Thermal correlation of the spin-½ XY ferromagnet on the pyrochlore lattice at T = 12

The infinite pyrochlore lattice has sites A, B, C and D in each cell (x,y,z). The bonds are A–B, A–B(−1,0,0), A–C, A–C(0,−1,0), A–D, A–D(0,0,−1), B–C, B–C(1,−1,0), B–D, B–D(1,0,−1), C–D, C–D(0,1,−1) and their translates, where a bare letter means cell 0. Each site has Pauli matrices X, Y, Z, and H is the sum of −XᵢXⱼ − YᵢYⱼ over bonds. Bound ⟨X₁X₂⟩, where spin 1 is on A and spin 2 is on B, in any equilibrium state at temperature T = 12 that has all of H's symmetries.

Bounds are rounded outwards (lower ones down, upper ones up), unless marked "about". Gaps come from the printed numbers.

In equilibrium no local operator a can lower the free energy, which gives the energy–entropy balance ⟨a†[H,a]⟩/T ≥ ⟨a†a⟩ ln(⟨a†a⟩/⟨aa†⟩). The right side is convex, and so at least its tangent (1 + t)⟨a†a⟩ − c⟨aa†⟩ whenever c ≥ eᵗ.

Number the nearby sites 3 = B(−1,0,0), 4 = C, 5 = C(0,−1,0), 6 = D, 7 = D(0,0,−1), 8 = A(1,0,0), 9 = C(1,−1,0), 10 = D(1,0,−1). Then [H, X₁] = 2iZ₁Y₂ + 2iZ₁Y₃ + 2iZ₁Y₄ + 2iZ₁Y₅ + 2iZ₁Y₆ + 2iZ₁Y₇ and [H, Z₁] = 2iY₁X₂ − 2iX₁Y₂ + 2iY₁X₃ − 2iX₁Y₃ + 2iY₁X₄ − 2iX₁Y₄ + 2iY₁X₅ − 2iX₁Y₅ + 2iY₁X₆ − 2iX₁Y₆ + 2iY₁X₇ − 2iX₁Y₇, and so on. Symmetry, with complex conjugation, reduces the averages needed below to m₁ = ⟨X₁X₂⟩, m₂ = ⟨Z₁Z₂⟩, m₃ = ⟨X₂X₃⟩ and m₄ = ⟨X₂X₅⟩. Each inequality is scaled to whole numbers.

For a lower bound:
a = Z₂ has ⟨a†a⟩ = 1, ⟨aa†⟩ = 1 and ⟨a†[H,a]⟩ = 24m₁, and with t = 0, c = 1 gives m₁ ≥ 0.
So m₁ ≥ 0.

For an upper bound:
a = X₁X₂ + Y₁Y₂ + Z₁Z₂ has ⟨a†a⟩ = 3 − 4m₁ − 2m₂, ⟨aa†⟩ = 3 − 4m₁ − 2m₂ and ⟨a†[H,a]⟩ = 48m₁ − 16m₃ − 32m₄, and with t = 0, c = 1 gives 3m₁ − m₃ − 2m₄ ≥ 0.
a = X₂ + X₁ + iY₁Z₂ + iZ₁Y₂ has ⟨a†a⟩ = 4 + 8m₁ − 4m₂, ⟨aa†⟩ = 4 + 4m₂ and ⟨a†[H,a]⟩ = 8 + 128m₁ − 8m₂ + 16m₃ + 32m₄, and with t = 1/2, c = 5/3 gives 1 − m₁ + 9m₂ + m₃ + 2m₄ ≥ 0.
a = Z₂ + iX₁Y₂ − iY₁X₂ − Z₁ has ⟨a†a⟩ = 4 + 8m₁ − 4m₂, ⟨aa†⟩ = 4 − 8m₁ − 4m₂ and ⟨a†[H,a]⟩ = 16 + 144m₁ − 16m₂ + 16m₃ + 32m₄, and with t = 1, c = 11/4 gives 13 − 78m₁ − 13m₂ + 4m₃ + 8m₄ ≥ 0.
Added with weights 11, 3, 2, these make 29 − 126m₁ + m₂ ≥ 0. As no m exceeds 1 in size, m₁ ≤ 5/21, about 0.238.

Imposing this for every a on k connected sites, at 12 equally spaced t up to ±0.6875, with stationarity and positive density matrices on k + 1 sites, is a semidefinite program. Gaps are relative to a 14-site cluster's uncertified 0.095.
k | shapes of k sites | unknown averages | m₁ ≥ | m₁ ≤ | gap | time
1 | 1 | 2 | −0.001 | 1.000 | 1054% | 0.08 s
2 | 1 | 6 | 0.043 | 0.214 | 180% | 0.1 s
3 | 3 | 75 | 0.060 | 0.174 | 120% | 2 s

At k = 3, the range is [−0.334, 0.636] without the balance inequalities, [0.060, 0.606] with only the negative t, [0.053, 0.175] with only the positive t, and [0.058, 0.185] with four t up to ±0.5625. Leaving out stationarity changes neither end by as much as 0.001. At other temperatures, with the t spaced to suit, it is [0.019, 0.025] at T = 48, [0.036, 0.059] at T = 24, [0.082, 0.569] at T = 6 and [0.105, 0.636] at T = 3.